Ground-state bootstrap of three coupled Kerr oscillators

Bosonic modes a, b and c have, with no cut-off on the number of quanta,
  H = a†²a² − a†a + b†²b² − b†b + c†²c² − c†c − 0.25(a†b + b†a) − 0.25(b†c + c†b) − 0.25(a†c + c†a).
Bound its lowest eigenvalue E₀ on both sides.

Bounds, including derived ones, are rounded outwards (lower ones down, upper ones up). Widths, growth factors and percentages come from the printed numbers.

H conserves a†a + b†b + c†c. Means are taken in a ground state, averaged over all phase rotations that fix H, (b, c) → (c, b), (a, b) → (b, a) and complex conjugation, so they are real. The equations of motion are
  [a, H] = 2a†a² − a − 0.25b − 0.25c
  [b, H] = 2b†b² − 0.25a − b − 0.25c
  [c, H] = 2c†c² − 0.25a − 0.25b − c
No operator lowers the ground energy, so ⟨O†[H, O]⟩ ≥ 0:
  O = a: −2⟨a†²a²⟩ + ⟨a†a⟩ + 0.25⟨b†a⟩ + 0.25⟨c†a⟩ ≥ 0
  O = a†: 2⟨a†²a²⟩ + 3⟨a†a⟩ − 0.25⟨b†a⟩ − 0.25⟨c†a⟩ − 1 ≥ 0
  O = a†a: 0.25⟨b†a⟩ + 0.25⟨c†a⟩ ≥ 0
  O = a†b: 2⟨a†²b†a²b⟩ − 2⟨a†b†²ab²⟩ + 0.25⟨a†b†a²⟩ + 4⟨a†b†ab⟩ + 0.25⟨a†c†ab⟩ − 0.25⟨b†²ab⟩ − 0.25⟨b†c†ab⟩ − 2⟨b†²b²⟩ + 0.25⟨b†a⟩ + 0.25⟨c†b⟩ ≥ 0

For a short certificate, H equals −4.3 + Σ v†Gv, where the positive pivots of G's Gaussian elimination show that it is a sum of squares:
  v = (c†c, b†b, c†a, a†c, a†a, 1), G = [1, 0, −0.133, 0.133, −0.0676, −1.1063; 0, 1, 0, 0, 0, −1.229; −0.133, 0, 0.0676, 0, 0.133, −0.058; 0.133, 0, 0, 0.0676, −0.133, −0.057; −0.0676, 0, 0.133, −0.133, 1, −1.1063; −1.1063, −1.229, −0.058, −0.057, −1.1063, 4.3], pivots ≈ 1.0, 1.0, 0.050, 0.044, 0.041, 0.066
    v†Gv = a†²a² + b†²b² + c†²c² − 1.145a†a − 0.381(a†c + c†a) − 1.458b†b − 1.145c†c + 4.3
  v = (c, b, a), G = [0.145, −0.25, 0.131; −0.25, 0.458, −0.25; 0.131, −0.25, 0.145], pivots ≈ 0.15, 0.027, 0.0050
    v†Gv = 0.145a†a − 0.25(a†b + b†a) + 0.131(a†c + c†a) + 0.458b†b − 0.25(b†c + c†b) + 0.145c†c
So E₀ ≥ −4.3. With squares only, the optimum has ⟨(a†a + b†b + c†c − 3)(a†a + b†b + c†c − 4)⟩ = −0.23, which no whole number of quanta allows. Imposing the sign of such products, near the mean numbers that diagonalization gives for the Kerr modes and their total, closes 44% of its distance from the best upper bound found below.

By themselves, squares O†O with O above degree 2 add nothing, since their leading terms can't cancel. They count in the rows that impose both ⟨O†O⟩ ≥ 0 and ⟨O†[H, O]⟩ ≥ 0, which do not use the products. The table has the least and greatest ⟨H⟩ that the constraints allow, for all O up to a degree, from exactly checked semidefinite duals. The width between them is relative to 1.77, the best upper bound's gain over the best coherent state, whose energy is about −1.687.

constraints | free moments | lower | upper | width | seconds
squares only | 8 | −3.5456 | none | — | 0.06
squares and such products | 8 | −3.5058 | none | — | 0.09
both, degree 2 | 15 | −3.538 | −0.59 | 1.7 | 0.1
both, degree 3 | 35 | −3.512 | −2.78 | 0.41 | 0.5
both, degree 4 | 65 | −3.45531240 | −3.45531239 | 5.6×10⁻⁹ | 6

A trial state with 18 oscillator states a mode gives E₀ ≤ −3.45531239. With constraints left out at degree 3, each bound's distance from the opposite end of the best interval, [−3.45531240, −3.45531239], grows by the factor in brackets:

restriction | lower | upper
O above degree 2 only annihilates | −3.538 (×1.5) | −0.59 (×4.2)
O above degree 2 has at most one creation operator | −3.515 (×1.1) | −0.62 (×4.2)
no O above degree 2 mixes modes | −3.538 (×1.5) | −1.92 (×2.3)
⟨O†[H, O]⟩ ≥ 0 only to degree 2, stationarity kept | −3.514 (×1.0) | −0.62 (×4.2)
⟨O†O⟩ only to degree 2 | −3.533 (×1.4) | −2.55 (×1.3)

With ⟨H⟩ at most the trial state's energy, the constraints bound other means, beside uncertified values.

mean of | certified at degree 3 | an optimum with squares only
a†a | [0.99, 1.28] | 1.15
a†²a² | [0.14, 0.56] | 0.34
a†b + b†a | [1.17, 1.76] | 1.49
a†b†ab | [0.92, 1.52] | 1.24

The best coherent state, rounded to a = 0.9, b = 0.9 and c = 0.9, gives E₀ ≤ −1.676. On the Fock states |0, 1, 2⟩, |0, 2, 1⟩, |1, 0, 2⟩, |1, 1, 1⟩, |2, 0, 1⟩,
  H = [−1, −0.5, −0.25, −0.25√2, 0; −0.5, −1, 0, −0.25√2, 0; −0.25, 0, −1, −0.25√2, −0.5; −0.25√2, −0.25√2, −0.25√2, −3, −0.25√2; 0, 0, −0.5, −0.25√2, −1],
and the vector (0.22, 0.2, 0.22, 1, 0.2) gives E₀ ≤ −3.29. The ratio ⟨a†²a²⟩/⟨a†a⟩² is in [0.08, 0.58], so the number distribution is narrower than Poisson's.